A quantum dot of six unit cubes in two layers

Layer 1:
· A ·
B C D
E · ·

Layer 2:
· · ·
· · F
· · ·

Layers are stacked along z, with x to the right and y up the page. Bound the lowest eigenvalue λ of the continuum −∇² in the union of A to F, with ψ = 0 on its surface. How is the kinetic energy shared between the directions?

Bounds, including the ranges in percent, are rounded outwards (lower ones down, upper ones up). Gaps and those ranges come from the printed bounds.

Enlarging the dot lowers λ, so the enclosing 3×3×2 box gives λ ≥ π²(1/9 + 1/9 + 1/4) ≥ 4.660. The ball of the same volume 6, with a radius just under 1.1273, lies lower too (Faber–Krahn), so λ ≥ π²/1.1273² ≥ 7.766. Along a wall-to-wall chord of length ℓ, the kinetic energy is at least π²/ℓ² per unit probability. Summed over the axis-parallel chords through a point, 1/ℓ² is 1/9 + 1/4 + 1 = 49/36 in B, C and D; 1/4 + 1 + 1 = 9/4 in A, E and F. So λ ≥ 49π²/36 ≥ 13.43.

A plane section, which costs at least its own lowest level (certified separately), can replace two of the chords. Each cube then pays for its section and for the chord normal to it.

normal | sections and their lower bounds | a cheapest cube | λ ≥
x | AC, BE, DF 12.33 | B: 12.33 + π²/9 | 13.42
y | BCDF 9.35; A, E 19.73 | B: 9.35 + π²/4 | 11.81
z | ABCDE 7.68; F 19.73 | D: 7.68 + π²/4 | 10.14

The inscribed 3×1×1 box BCD gives λ ≤ 19π²/9 ≤ 20.84. A better trial state mixes the normalized ground states of four boxes, each extended by zero: u₁ on BCD (3×1×1, level 20.84), u₂ on AC (1×2×1, level 22.21), u₃ on BE (1×2×1, level 22.21) and u₄ on DF (1×1×2, level 22.21). Where they overlap, (∫uᵢuⱼ, ∫∇uᵢ·∇uⱼ) is (0.429, 5.78) for u₁u₂; (0.214, 2.89) for u₁u₃ and u₁u₄. These are rounded to the safe side, and ψ = 10u₁ + 6u₂ + 3u₃ + 3u₄ has ∫ψ² ≥ 231.16 and ∫|∇ψ|² ≤ 4323.74, so λ ≤ 18.71.

Hersch's method gives each shared face its own number p, and adds p∫ψ² over that face to the energy on one side and −p∫ψ² on the other, which changes nothing in total. Each cube then separates into intervals with these Robin coefficients at their ends (∞ at walls), and λ is at least the lowest cube's level. The table gives each interval's two coefficients and its ground state, with rounded constants and coordinates measured within the cube, and adds up the exact levels, each rounded down.

cube | x ends: ground state | y | z | level ≥
A | (∞, ∞): sin(πx) | (−1.9, ∞): sinh(1.80(1−y)) | (∞, ∞): sin(πz) | 9.86 − 3.24 + 9.86 = 16.48
B | (∞, −0.6): sin(1.05x) | (1.9, ∞): sin(2.27(1−y)) | (∞, ∞): sin(πz) | 1.10 + 5.14 + 9.86 = 16.10
C | (0.6, 0.6): cos(1.04x − 0.52) | (∞, 1.9): sin(2.27y) | (∞, ∞): sin(πz) | 1.08 + 5.14 + 9.86 = 16.08
D | (−0.6, ∞): sin(1.05(1−x)) | (∞, ∞): sin(πy) | (∞, 1.9): sin(2.27z) | 1.10 + 9.86 + 5.14 = 16.10
E | (∞, ∞): sin(πx) | (∞, −1.9): sinh(1.80y) | (∞, ∞): sin(πz) | 9.86 − 3.24 + 9.86 = 16.48
F | (∞, ∞): sin(πx) | (∞, ∞): sin(πy) | (−1.9, ∞): sinh(1.80(1−z)) | 9.86 + 9.86 − 3.24 = 16.48

Hence λ ≥ 16.08, set by C, which beats the planes' 13.42. Subdividing tightens this. Each row below uses the optimal p on its grid for the lower bound, and Rayleigh–Ritz with piecewise triquadratic functions for the upper one. Graded parts grow as 1:3:5 from both ends.

parts per side | numbers p | functions | lower | upper | gap/upper | time
1 | 5 | 11 | 16.18 | 17.76 | 8.9% | 10 ms
2 equal | 92 | 207 | 16.53 | 17.55 | 5.8% | 30 ms
4 equal | 944 | 2303 | 16.94 | 17.40 | 2.6% | 0.1 s
4 graded | 944 | 2303 | 17.05 | 17.38 | 1.9% | 0.1 s
6 graded | 3420 | 8591 | 17.18 | 17.35 | 0.98% | 0.9 s

Let T be the ground state's kinetic energy along one axis. Multiplying that term by t is the same as dividing lengths along the axis by √t, and the new level is at most 17.35 + (t − 1)T.

axis | t | lower | upper | hence
x | 0.64 | 15.87 | 16.15 | T ≤ 4.12
x | 1.44 | 18.13 | 18.47 | T ≥ 1.77
y | 0.64 | 14.77 | 15.04 | T ≤ 7.17
y | 1.44 | 19.07 | 19.46 | T ≥ 3.90
z | 0.64 | 13.72 | 14.02 | T ≤ 10.1
z | 1.44 | 20.39 | 20.74 | T ≥ 6.90

With 17.18 ≤ λ ≤ 17.35, T is 10% to 24% of λ along x (the best trial state has 16.6%), 22% to 42% of λ along y (the best trial state has 31.9%) and 39% to 59% of λ along z (the best trial state has 51.5%).